Replacing the long-range repulsion in a C₁₂H₁₀ hydrocarbon with one square and one hexagon by a short-range lower bound

The molecule is C₁₂H₁₀, with the SMILES C=CC1=CC2=CC(=C)C(=C)C=C12. Its 12 carbons, numbered in that order, have one π orbital each, and the 13 bonds are 1–2–…–8, 9–10, 11–12, 3–12, 5–12, 7–9 and 9–11. The Hamiltonian is H = −Σ tᵢⱼhᵢⱼ + U Σ nᵢ↑nᵢ↓ + Σ Vᵢⱼ(nᵢ − 1)(nⱼ − 1), where hᵢⱼ = Σσ (c†ᵢσ cⱼσ + h.c.) hops along a bond. The hopping tᵢⱼ is 2.6 eV on 1–2, 3–4, 5–6, 7–8, 9–10 and 11–12, and 2.2 eV on the other bonds, with U = 11.26 eV. The geometry is idealized as flat, with bonds of 1.4 Å, regular rings, radial bonds from the rings and 120° angles in the chains; 1–2–3–12 is trans. The last sum has each pair of atoms once. At r Å apart, Vᵢⱼ is Ohno's form U/√(1 + (Ur/14.4)²) rounded to 0.01 eV, which at the shortest distances gives 7.59 eV at 1.40 Å, 6.11 eV at 1.98 Å and 5.25 eV at 2.425 Å.

E₀ is the lowest energy of this finite Pariser–Parr–Pople model with 12 π electrons. How much of the repulsion can a short-range model keep, while staying below it as an operator?

Bounds are rounded outwards (lower ones down, upper ones up), and the uniform repulsion W is rounded down. Errors come from the printed numbers.

Up to one-body terms the repulsion is ½Σᵢⱼ Vᵢⱼnᵢnⱼ, with Vᵢᵢ = U. Some of its rows are:
atom 1: 11.26, 7.59, 5.25, 4.30, 3.24, 2.48, 2.18, 1.81, 2.28, 1.92, 2.81, 3.60
atom 2: 7.59, 11.26, 7.59, 4.99, 3.98, 2.93, 2.61, 2.09, 2.84, 2.33, 3.76, 4.99
atom 3: 5.25, 7.59, 11.26, 7.59, 6.11, 4.01, 3.37, 2.57, 3.57, 2.75, 4.81, 7.59
atom 4: 4.30, 4.99, 7.59, 11.26, 7.59, 4.81, 3.57, 2.75, 3.37, 2.57, 4.01, 6.11
atom 5: 3.24, 3.98, 6.11, 7.59, 11.26, 7.59, 5.25, 3.67, 4.68, 3.28, 5.25, 7.59
atom 6: 2.48, 2.93, 4.01, 4.81, 7.59, 11.26, 7.59, 5.25, 5.25, 3.67, 4.68, 5.25

Put xᵢ = nᵢ − 1, so that Σxᵢ = 0; all eigenvalues below are on such neutral vectors. If V − W is positive semidefinite on them, dropping ½x·(V − W)x can only lower the energy. This is Onsager's argument, and it leaves the repulsion W and a one-body potential. The simpler model's ground state, tried in the full H, also gives an upper bound. A uniform on-site W can be as large as V's least eigenvalue, 1.577 eV, whose charge pattern is (0.06, −0.16, 0.36, −0.25, 0.41, −0.27, 0.32, −0.08, −0.33, 0.09, 0.31, −0.46). With W = 1.57 eV, the dropped term's mean in H's numerical ground state is spread over V's eigenvectors as follows.

eigenvalue v | ⟨x²⟩ along it | ½(v − 1.57)⟨x²⟩
1.577 | 0.7394 | 0.003
1.978 | 0.6165 | 0.126
2.553 | 0.5620 | 0.276
2.881 | 0.6257 | 0.410
3.915 | 0.4607 | 0.540
4.258 | 0.5170 | 0.695
5.903 | 0.2667 | 0.578
6.395 | 0.2568 | 0.620
10.494 | 0.1190 | 0.531
12.254 | 0.1148 | 0.613
20.668 | 0.0610 | 0.582

A small semidefinite program then chooses, for each of three ranges, a W that is positive semidefinite on neutral vectors and makes that mean nearly least, and V − W ⪰ 0 is checked exactly after rounding. The longest-ranged W is not shown. The table has each entry where some W isn't 0.

atom or pair | V | W on-site | W up to one bond
1 | 11.26 | 4.76 | 6.97
2 | 11.26 | 1.11 | 5.95
3 | 11.26 | 1.02 | 2.80
4 | 11.26 | 3.01 | 4.21
5 | 11.26 | 0.11 | 4.00
6 | 11.26 | 3.63 | 3.21
7 | 11.26 | 0.18 | 4.62
8 | 11.26 | 4.96 | 5.88
9 | 11.26 | 0.31 | 4.07
10 | 11.26 | 4.97 | 4.66
11 | 11.26 | 3.17 | 4.21
12 | 11.26 | 1.06 | 3.24
1–2 | 7.59 | 0 | 3.05
2–3 | 7.59 | 0 | 1.47
3–4 | 7.59 | 0 | 0.27
3–12 | 7.59 | 0 | 0.61
4–5 | 7.59 | 0 | 1.32
5–6 | 7.59 | 0 | 0.94
5–12 | 7.59 | 0 | 1.11
6–7 | 7.59 | 0 | 1.10
7–8 | 7.59 | 0 | 1.94
7–9 | 7.59 | 0 | 1.38
9–10 | 7.59 | 0 | 1.14
9–11 | 7.59 | 0 | 1.20
11–12 | 7.59 | 0 | 1.13

Each interacting model's energy is certified by Barta's inequality in Lieb's cone of spin-reflection-positive states, in about 9.1 s. The best determinant found, which breaks spin symmetry with |n↑ − n↓| up to 0.35, gives −24.864 eV, which is 1.957 eV above the last row's upper bound. Errors are measured from that bound, as shares of this correlation energy.

W | largest eigenvalue of V − W | dropped term's mean in H's state | Σ⟨nᵢ↑nᵢ↓⟩ in the simpler model | E₀ ≥ | E₀ ≤ | lower bound's error
none (Hartree) | 20.67 | 8.380 | 3.00 | −37.188 | −24.456 | 530%
uniform on-site | 19.10 | 4.974 | 2.67 | −32.736 | −25.568 | 302%
on-site | 18.48 | 3.527 | 2.46 | −30.983 | −25.949 | 213%
up to one bond | 13.43 | 1.680 | 2.35 | −28.707 | −26.550 | 96%
up to two bonds | 11.56 | 0.693 | 2.23 | −27.577 | −26.743 | 39%
all of V | 0.00 | 0.000 | 2.17 | −26.822 | −26.821 | –

Cutting V off in the fluctuations x, while keeping the one-body potential, isn't safe. Taking U alone or U and the bonds' Vᵢⱼ as W leaves least eigenvalues of −9.68 and −11.18 eV in V − W, and gives energies of about −15.687 and −41.056 eV, the first of which is above E₀.